Free energy of a spin-1 Heisenberg cluster of five sites

Quantum spins a, b, c, d, e of size 1 have H = ΣJ S·S′ = a·b + b·d + b·e − 2 (c·d + c·e). With ħ and Boltzmann's constant 1, bound F = −T ln Z at T = 3.

Bounds are rounded outwards (lower ones down, upper ones up), and the gaps between them come from the printed numbers.

There are 3⁵ = 243 states. With X = S(S + 1) = 2, the means mₙ of Hⁿ over them are m₁ = 0, m₂ = ΣJ²XX′/3 = (3×2² + 2×4×2²)/3 = 44/3 and, with no triangles, m₃ = −ΣJ³XX′/6 = −(3×2² − 2×8×2²)/6 = 26/3. Exact integer traces give the next ones as 5048/9, 22490/27, 797440/27, 5846806/81.

Adding angular momenta, b·(a + d + e) ≥ −4 and −2 c·(d + e) ≥ −4, so H ≥ −8. Likewise b·(a + d + e) ≤ 3 and −2 c·(d + e) ≤ 6, so H ≤ 9.

Z/243 is the mean over the spectrum of φ(x) = exp(−(1/3)x), whose derivatives alternate in sign. A Gauss, Radau or Lobatto rule replaces the spectrum by a few weighted nodes with the same first K moments. It fixes none, one or both of those two ends as nodes, and the others are the roots of an orthogonal polynomial. By Hermite's remainder it overestimates Z if it has a node at −8, and otherwise underestimates it.
K = 2: Radau gives (11/59) φ(−8) + (48/59) φ(11/6) ≈ 2.683 + 0.442, so F ≥ −19.898.
   Radau gives (243/287) φ(−44/27) + (44/287) φ(9) ≈ 1.4576 + 0.0076, so F ≤ −17.625.
K = 3: Lobatto gives 0.11329 φ(−8) + 0.7953 φ(9/86) + 0.09145 φ(9) ≈ 1.630 + 0.768 + 0.005, so F ≥ −19.110.
   Gauss, from the roots of 66x² − 39x − 968, gives 0.5385 φ(−3.546) + 0.4615 φ(4.137) ≈ 1.756 + 0.116, so F ≤ −18.360.
K = 4: Radau, from the roots of 5352x² − 21558x − 44771, gives 0.07172 φ(−8) + 0.64797 φ(−1.5104) + 0.28031 φ(5.5384) ≈ 1.0322 + 1.0720 + 0.0442, so F ≥ −18.774.
   Radau, from the roots of 12081x² + 34251x − 109738, gives 0.3482 φ(−4.748) + 0.5945 φ(1.913) + 0.05730 φ(9) ≈ 1.695 + 0.314 + 0.003, so F ≤ −18.576.
K = 5: Lobatto, from the roots of 584157x² − 347377x − 5096530, gives 0.052455 φ(−8) + 0.49085 φ(−2.671) + 0.41496 φ(3.266) + 0.041735 φ(9) ≈ 0.755 + 1.196 + 0.140 + 0.002, so F ≥ −18.695.
   Gauss, from the roots of x³ − 1.0991x² − 37.593x + 7.4535, gives 0.219321 φ(−5.71144) + 0.6095 φ(0.1973) + 0.1712 φ(6.613) ≈ 1.4720 + 0.5707 + 0.0189, so F ≤ −18.649.
K = 6: Radau, from the roots of x³ − 5.49763x² − 19.8756x + 44.2484, gives 0.041957 φ(−8) + 0.36293 φ(−3.5637) + 0.48492 φ(1.6828) + 0.11019 φ(7.3786) ≈ 0.604 + 1.190 + 0.277 + 0.009, so F ≥ −18.677.
   Radau, from the roots of x³ + 3.304015x² − 25.10961x − 32.54228, gives 0.14236 φ(−6.4241) + 0.53473 φ(−1.1784) + 0.2896 φ(4.299) + 0.03331 φ(9) ≈ 1.2116 + 0.7920 + 0.0691 + 0.0017, so F ≤ −18.668.

Twenty traces took 0.02 s. Gaps are relative to −T ln 243 − F, which is 2.19 at the last row's midpoint.
K | F ≥ | F ≤ | gap
6 | −18.6770 | −18.6681 | 0.41%
7 | −18.6734 | −18.6717 | 0.078%
8 | −18.67274 | −18.67249 | 0.011%
9 | −18.672652 | −18.672620 | 0.0015%
10 | −18.6726369 | −18.6726328 | 0.00019%
11 | −18.67263517 | −18.67263469 | 2.2×10⁻⁵%
For the lower bound at K = 6, the bond-by-bond floor −10 gives −18.6835, and the floor −7.86 from a certified diagonalization gives −18.6765.

The susceptibility has χT = tr M²e^(−H/T)/Z, with M = ΣSᶻ. The same rules bound that trace, on the spectrum weighted by M², and it is divided by the opposite bound on Z. The mean of M² over all states is ΣX/3 = 10/3, that of M²H is (2/9)ΣJXX′ = −8/9, and higher powers of H give 428/9, 164/9, 150116/81, 619244/243. With K = 12:
T | F ≥ | F ≤ | χT ≥ | χT ≤
12 | −66.516 | −66.515 | 3.400 | 3.401
6 | −34.127 | −34.126 | 3.446 | 3.447
3 | −18.673 | −18.672 | 3.474 | 3.475
3/2 | −11.986 | −11.985 | 3.461 | 3.463
3/4 | −9.512 | −9.506 | 3.60 | 3.65